Testing a local energy with a kink for a quartic potential on the line

(a) A particle on the line has H = −d²/dx² + V with V = x⁴ (ħ²/2m = 1). E₀ is its lowest energy. It is claimed that ξ = exp(|x|/2 − 4x²/5) has Hξ/ξ ≥ C = 27/20 for x ≠ 0, and hence that E₀ ≥ C. Check the argument and its conclusion.
(b) As in (a), with ξ = exp(2|x| − 11x²/5 + |x|³/3) and C = 2/5.

Bounds are rounded outwards (lower ones down, upper ones up). Gaps and percentages come from the rounded numbers as printed.

(a) The ground state has no node, so work among even states. By symmetry all formulas are written for x > 0.

With W = −ξ′/ξ = 8x/5 − 1/2 and U = V + W′ − W²,
  W′ = 8/5 and W² = 64x²/25 − 8x/5 + 1/4
  U = x⁴ − 64x²/25 + 8x/5 + 27/20
  U − 27/20 = x⁴ − 64x²/25 + 8x/5 = x²(x − 1)² + 2x(x − 89/100)² + 79x/5000 ≥ 0
so the premise is right. But W jumps from 1/2 to −1/2 at the origin, which adds −δ(x) to U. The argument proves only H + δ(x) ≥ 27/20.

The state ψ = e^(−ax²/2) has ⟨xⁿ⁺²⟩/⟨xⁿ⟩ = (n + 1)/(2a), and kinetic energy a/2. So ⟨H⟩ = a/2 + 3/(4a²), which has a minimum near a = 1.44, and a = 3/2 gives E₀ ≤ 3/4 + 1/3 = 13/12 < 1.084. That is less than C, so the conclusion is false.

A valid lower bound. For real W(x), integrating ‖ψ′ + Wψ‖² by parts gives H = A†A + U, with A = d/dx + W and U = V + W′ − W² (W(0) = 0 leaves no boundary term). As A†A ≥ 0, E₀ ≥ inf U, and a number lies under U if the difference can be written with no negative term. With W = bx² + ax, U = (1 − b²)x⁴ − 2abx³ − a²x² + 2bx + a, and inf U is largest near a = 0.945 and b = 0.353. For W = 3x²/8 + 15x/16,
  W′ = 3x/4 + 15/16 and W² = 9x⁴/64 + 45x³/64 + 225x²/256
  U = 55x⁴/64 − 45x³/64 − 225x²/256 + 3x/4 + 15/16
  U − 15/16 = 55x⁴/64 − 45x³/64 − 225x²/256 + 3x/4 = (55/64)x²(x − 1)² + (65/64)x(x − 89/104)² + 331x/53248 ≥ 0
so E₀ ≥ 15/16 > 0.937.

So 0.937 ≤ E₀ ≤ 1.084, a gap of 14% of the zero-point energy. Numerically (uncertified) E₀ ≈ 1.0604. On the same scale the lower bound misses it by 12%, and the upper by 2.2%. C = 1.35 lies above the numerical E₀ by 27% of that scale.

(b) With W = −ξ′/ξ = −x² + 22x/5 − 2 and U = V + W′ − W²,
  W′ = 22/5 − 2x and W² = x⁴ − 44x³/5 + 584x²/25 − 88x/5 + 4
  U = 44x³/5 − 584x²/25 + 78x/5 + 2/5
  U − 2/5 = 44x³/5 − 584x²/25 + 78x/5 = (44/5)x(x − 73/55)² + 134x/1375 ≥ 0
so the premise is right. But W jumps from 2 to −2 at the origin, which adds −4δ(x) to U. The argument proves only H + 4δ(x) ≥ 2/5.

With W = ax, U = x⁴ − a²x² + a, and inf U is largest near a = 1.00. For W = x,
  W′ = 1 and W² = x²
  U = x⁴ − x² + 1
  U − 3/4 = x⁴ − x² + 1/4 = (x² − 1/2)² ≥ 0
so E₀ ≥ 3/4 = 0.75. That exceeds C, so the conclusion happens to be true.

Upper bound. The mean energy of any trial state is at least E₀. The state ψ = e^(−ax²/2) has ⟨xⁿ⁺²⟩/⟨xⁿ⟩ = (n + 1)/(2a), and kinetic energy a/2. So ⟨H⟩ = a/2 + 3/(4a²), which has a minimum near a = 1.44, and a = 3/2 gives E₀ ≤ 3/4 + 1/3 = 13/12 < 1.084.

A more flexible state does better. Take ψ = (1 + 2x²/3)φ with φ = e^(−7x²/6), so that ψ′/φ = −14x³/9 − x. Averaging over the normalized φ², ⟨xⁿ⁺²⟩/⟨xⁿ⟩ = 3(n + 1)/14, so ⟨x²⟩ = 3/14, ⟨x⁴⟩ = 27/196, ⟨x⁶⟩ = 405/2744 and ⟨x⁸⟩ = 1215/5488. Then
  norm = ⟨4x⁴/9 + 4x²/3 + 1⟩ = 3/49 + 2/7 + 1 = 66/49
  kinetic = ⟨196x⁶/81 + 28x⁴/9 + x²⟩ = 5/14 + 3/7 + 3/14 = 1
  potential = ⟨4x⁸/9 + 4x⁶/3 + x⁴⟩ = 135/1372 + 135/686 + 27/196 = 297/686
and E₀ ≤ (1 + 297/686)/(66/49) = 983/924 < 1.064.

So 0.750 ≤ E₀ ≤ 1.064, a gap of 30% of the zero-point energy. Numerically (uncertified) E₀ ≈ 1.0604. On the same scale the lower bound misses it by 29%, and the upper bounds 1.084 and 1.064 by 2.2% and 0.34%. C = 0.4 lies below the numerical E₀ by 62% of that scale.